Relaxation rate of a birth–death process with stimulated and spontaneous emission

A count n = 0, 1, 2, … rises by one at rate b(n) = 0.1n(n − 1) + 0.25(n + 1) (pairwise autocatalysis + stimulated and spontaneous emission) and falls by one at rate d(n) = 0.25n(n + 1) + 12 min(n, 1) (recombination with an excess partner + service). Bound the generator's gap Δ, with no cut-off on n.

Bounds are rounded outwards (lower ones down, upper ones up), and the constant B in Hardy's inequality is rounded up. Percentages come from the printed bounds.

For any observable f, the differences f(n+1) − f(n) decay under a tridiagonal matrix whose row n is −d(n), a(n) = b(n) + d(n+1), −b(n+1). Constants drop out, so its lowest level is Δ. A positive trial vector with successive ratios v(n) gives Chen's Barta-type bound Δ ≥ inf κ(n), κ = a(n) − d(n)/v(n−1) − b(n+1)v(n).
With v = 1, κ = 0.3n + 0.25 for n ≥ 1, and runs 12.25, 0.55, 0.85, 1.15, 1.45, 1.75, …. Its least value is at n = 1, so Δ ≥ 11/20.
With v = 7/3, κ = (4n² − 10n + 2705)/420 for n ≥ 1, and runs 139/12, 6.426, 6.431, 6.455, 6.498, 551/84, …. Its least value is at n = 1, so Δ ≥ 6.42.

From π(n+1)/π(n) = b(n)/d(n+1), the equilibrium π runs 0.98, 0.020, …, with median 0. Hardy's inequality gives Δ ≥ 1/(4B), where B is the largest product of a tail's probability and the resistance Σ1/(πb) between it and the median. From the unrounded π, the largest is 0.02037 × 4.083 for n ≥ 1. So Δ ≥ 1/(4 × 0.0832) ≥ 3.00.

To force κ ≥ x, take p(n) = b(n+1)v(n) from the pivots p(n) = a(n) − x − b(n)d(n)/p(n−1):
n | b | d | a | p at x = 8, rounded down | at 8.1, up
0 | 0.25 | 0 | 12.75 | 4.75 | 4.65
1 | 0.5 | 12.5 | 14 | 4.68 | 4.56
2 | 0.95 | 13.5 | 15.95 | 5.2 | 5.04
3 | 1.6 | 15 | 18.6 | 5.98 | 5.74
4 | 2.45 | 17 | 21.95 | 6.98 | 6.6
5 | 3.5 | 19.5 | 26 | 8.22 | 7.56
6 | 4.75 | 22.5 | 30.75 | 9.74 | 8.52
7 | 6.2 | 26 | 36.2 | 11.6 | 9.18
8 | 7.85 | 30 | 42.35 | 14 | 8.6
9 | 9.7 | 34.5 | 49.2 | – | 2.19
10 | 11.75 | 39.5 | 56.75 | – | −163
As p(8) ≥ (7/5)b(9), continue with v = 7/5. Then κ(9 + j) − 8 ≥ (22j² + 558j + 75)/700 ≥ 0, so Δ ≥ 8. The pivot −163 shows that a finite block has a level at or below 8.1, so Δ ≤ 8.1.

The same two tests, with x optimized:
pivots kept | tail v | Δ ≥ | Δ ≤ | width over the best upper bound | seconds
3 | 12/5 | 6.46 | 9.80 | 42% | 0.03
5 | 2 | 6.74 | 8.80 | 26% | 0.02
8 | 14/9 | 7.975 | 8.23 | 3.2% | 0.03
11 | 11/9 | 8.0401 | 8.074 | 0.42% | 0.02
14 | 10/9 | 8.04251 | 8.0465 | 0.050% | 0.03
16 | 11/10 | 8.04258 | 8.04344 | 0.011% | 0.02
19 | 21/20 | 8.04263 | 8.04271 | <0.001% | 0.02

So 8.04263 ≤ Δ ≤ 8.04271, a width of under 0.001% of the upper bound. Hardy reaches 37% of that bound, and v = 7/3 reaches 80%. The test function n has ⟨b⟩/Var n ≈ 0.255/0.0225, about 1.41 times that bound (uncertified).